Lehmann's bounds on two ¹A′ levels of BeLiH⁶⁺ (isosceles triangle with apex angle 90°, R = 1 bohr)

Two electrons move in the continuum around fixed nuclei: Li and H are each a distance R from Be, at an angle of 90°, where R = 1. In atomic units Ĥ = h₁ + h₂ + 1/r₁₂, with h = −∇²/2 − 3/r_Li − 4/r_Be − 1/r_H. Energies omit the nuclear repulsion, 4/1 + 12/1 + 3/1.4142 ≈ 18.121. The point group is Cs, with Li at (0.64, 0, 0), Be at (−0.34, −0.20, 0) and H at (−0.54, 0.78, 0). In the sector ¹A′ (totally symmetric), the levels are E₀ ≤ E₁ ≤ …, with each multiplet counted once. Enclose the lowest few together.

Energy bounds are rounded outwards (lower ones and ρ down, upper ones up), and certified gaps are rounded up. The height above E₀ and its percentage come from the printed bounds.

The states of h below −1.58 are counted by the eigenvalues above 1 of its Birman–Schwinger kernel. Expanding that in 1950 Sturmians, with a bound on the rest, shows that eigenvalue number 30 is at most 0.969, so there are only 29: 19×a′ + 10×a″. Gaussian orbitals |i⟩ approximate those, and 6×a′ + 2×a″ more allow for correlation. Bounds on their residuals prove h ≥ Σ eᵢ|i⟩⟨i| − 1.58(1 − P), where P projects on all 37. These are the main ones used below, with their radius about the centre of charge, their mean inverse distance from each kind of centre (which shows where they sit) and their e:

orbital | √⟨r²⟩ | ⟨1/r_Li⟩ | ⟨1/r_Be⟩ | ⟨1/r_H⟩ | e
1a′ | 0.555 | 1.17 | 3.81 | 1.00 | −12.162
2a′ | 0.779 | 3.02 | 1.39 | 0.75 | −8.801
3a′ | 1.01 | 0.93 | 1.23 | 1.55 | −5.810
4a′ | 1.4 | 0.75 | 1.16 | 0.78 | −4.587
5a′ | 1.2 | 1.19 | 1.16 | 0.79 | −4.096
6a′ | 1.5 | 0.97 | 0.76 | 0.84 | −3.690

Without repulsion a configuration has its bare energy, the sum of its e. A state with an electron outside P is only known to lie above −12.162 − 1.58 = −13.742, a ceiling on every bound from these orbitals. Bazley's projection restores part of the repulsion: by Cauchy–Schwarz, 1/r₁₂ is at least the operator that is (Q r₁₂ Q)⁻¹ on a set Q of configurations and 0 elsewhere, so that replacement lowers every level.

Alone in Q, a configuration is lifted by 1/⟨r₁₂⟩, which is less than its true ⟨1/r₁₂⟩, while the others stay at their bare energies. The lowest few are:

sector | configuration | bare | ⟨r₁₂⟩ | bare + 1/⟨r₁₂⟩ | ⟨1/r₁₂⟩
¹A′ | (1a′)² | −12.162 − 12.162 = −24.324 | 0.5856 | −22.62 | 2.36
¹A′ | 1a′ 2a′ | −12.162 − 8.801 = −20.963 | 0.9234 | −19.88 | 1.48
¹A′ | 1a′ 3a′ | −12.162 − 5.810 = −17.972 | 1.018 | −16.99 | 1.27
¹A′ | (2a′)² | −8.801 − 8.801 = −17.602 | 0.7631 | −16.29 | 1.87
¹A′ | 1a′ 4a′ | −12.162 − 4.587 = −16.749 | 1.247 | −15.95 | 1.11
¹A′ | 1a′ 5a′ | −12.162 − 4.096 = −16.258 | 1.179 | −15.41 | 1.16
¹A′ | 1a′ 6a′ | −12.162 − 3.690 = −15.852 | 1.597 | −15.23 | 0.782

That projection supplies a ρ ≤ Eₙ. Take the lowest n Ritz functions ψ of K correlated Gaussians, with upper bounds λ and residuals r = (Ĥ − λ)ψ. If their matrix of (Ĥ − x)(Ĥ − ρ) has k negative eigenvalues, then at least k levels lie between x and ρ, so Eₙ₋ₖ > x. That is Lehmann's bound. Even with half its kinetic energy, h is certified to stay above −22. So with T the electrons' kinetic energy and any s > 0, Ĥ + c ≥ (T + s)/2 for c = 44 + s/2. Dividing the product by Ĥ + c gives a weighted bound, in which (ρ + c)μ takes the place of ‖r‖² when x is near λ, for a certified μ ≥ 2⟨r|(T + s)⁻¹|r⟩. For comparison, "one by one" estimates the gap from applying that to single functions from the top down, each taking as its ρ the better of the result for the level above and Bazley's bound on it.

¹A′ has 25·26/2 (a′⊗a′) + 12·13/2 (a″⊗a″) = 403 configurations. With Q made from the lowest orbitals:

orbitals | size of Q | E₀ ≥ | E₁ ≥ | E₂ ≥
1 | 1 | −22.617 | −20.963 | −17.972
2 | 3 | −22.557 | −19.779 | −17.972
3 | 6 | −22.544 | −19.776 | −16.979
4 | 7 | −22.540 | −19.776 | −16.979
6 | 16 | −22.498 | −19.749 | −16.975
9 | 31 | −22.489 | −19.720 | −16.964
13 | 55 | −22.483 | −19.719 | −16.924
29 | 245 | −22.465 | −19.701 | −16.908
33 | 319 | −22.406 | −19.663 | −16.898
37 | 403 | −22.323 | −19.597 | −16.842

Take n = 2, ρ = −16.842, s = 10 and c = 49. In brackets is each Ritz value's gap to its weighted lower bound, with both rounded outwards:

K | λ₀ | λ₁ | seconds
8 | −22.014 (1.605) | −19.284 (3.929) | 0.2
16 | −22.111 (0.379) | −19.415 (1.408) | 0.4
32 | −22.135 (0.083) | −19.466 (0.244) | 0.8
64 | −22.140 (0.014) | −19.474 (0.035) | 2.2
128 | −22.1411 (0.0017) | −19.4760 (0.0044) | 7.9
256 | −22.14122 (0.00023) | −19.47615 (0.00062) | 30

At K = 256, the certified gaps compare with the estimates from the matrix's diagonal alone:

level | ‖r‖²/(ρ − λ) | unweighted gap | μ(ρ + c)/(ρ − λ) | weighted gap | one by one
E₀ | 1.70/5.29922 ≈ 0.32 | 0.33 | 3.55×10⁻⁵·32.158/5.29922 ≈ 0.00022 | 0.00023 | 0.00039
E₁ | 1.86/2.63415 ≈ 0.71 | 0.71 | 5.05×10⁻⁵·32.158/2.63415 ≈ 0.00062 | 0.00062 | 0.00062

level | leading configurations (uncertified) | best enclosure | height above E₀
E₀ | (1a′)² 95% | [−22.14145, −22.14122] | —
E₁ | 1a′ 2a′ 95% | [−19.47677, −19.47615] | [2.66445, 2.66530] (±0.016%)